The vorticity at which a superconducting disc nucleates in a non-uniform field

The linearized Ginzburg–Landau operator H = (−i∇ − A)² acts on the continuum disc r < 1, with ∂ψ/∂r = 0 at r = 1. The field is B = −4 + 4r², so A_φ = −2r + r³. Which angular factor e^(imφ) has the lowest level E, and what is E?

Bounds are rounded outwards (lower ones down, upper ones up). Gaps come from the printed numbers.

The enclosed flux is Φ = −2r² + r⁴ quanta, and sector m has the potential (m − Φ)²/r². Since −1 ≤ Φ ≤ 0, any m < −1 or m > 0 has a higher potential everywhere than the nearer of those two, and can't be lowest. Put x = r² and write the radial function as r^|m| f(x). For f > 0 obeying the boundary conditions, a sector's lowest level lies within the range of Hf/f (Barta). When its numerator and denominator are expanded in x^j(1 − x)^(n − j), with n the larger degree, Hf/f is a weighted mean of the ratios of their coefficients. Numerical solutions suggest separating the sectors at 1.3.

m = 0: Hf = −4x f″ − 4f′ + (4x − 4x² + x³)f, with f′(1) = 0.
  f = 10 − 3x + 3x² − x³, f′ = −3 + 6x − 3x²,
  Hf/f = (12 − 8x − 16x² + 34x³ − 19x⁴ + 7x⁵ − x⁶)/(10 − 3x + 3x² − x³).
The ratios are 12/10 ≈ 1.20, 64/57 ≈ 1.12, 124/138 ≈ 0.90, 130/181 ≈ 0.72, 87/135 ≈ 0.64, 39/54 ≈ 0.72, 9/9 ≈ 1.00, all below 1.3.

m = −1: Hf = −4x f″ − 8f′ − (4 − 6x + 4x² − x³)f, with f′(1) = −½f(1).
  f = 11 − 8x + 4x² − x³, f′ = −8 + 8x − 3x²,
  Hf/f = (20 + 2x − 60x² + 71x³ − 30x⁴ + 8x⁵ − x⁶)/(11 − 8x + 4x² − x³).
The ratios are 20/11 ≈ 1.818, 122/58 ≈ 2.103, 250/129 ≈ 1.938, 251/155 ≈ 1.619, 143/106 ≈ 1.349, 51/39 ≈ 1.308, 10/6 ≈ 1.667, all above 1.3.

So the ground state has m = 0. Polynomials fitted to flatten Hf/f about the numerical energies, checked exactly, for it and for m = −1, which lies about 0.730 higher:
degree | E ≥ | E ≤ | m = −1 level ≥ | ≤ | E's gap/splitting | seconds
3 | 0.864 | 0.951 | 1.50 | 1.77 | 0.12 | 0.02
4 | 0.9056 | 0.9137 | 1.623 | 1.655 | 0.011 | 0.02
6 | 0.90986 | 0.91002 | 1.63962 | 1.63999 | 2.2e-4 | 0.02
8 | 0.90994219 | 0.90994313 | 1.6398098 | 1.6398124 | 1.3e-6 | 0.03

The candidate sectors' lowest levels are about 1.640 (m = −1) and 0.910 (m = 0).

The lowest sector as B is scaled:
factor | m | lower | upper
0.3 | 0 | 0.0824 | 0.0825
0.55 | 0 | 0.2766 | 0.2767
0.85 | 0 | 0.6588 | 0.6589
1 | 0 | 0.9099 | 0.9100
1.1 | 0 | 1.0992 | 1.0993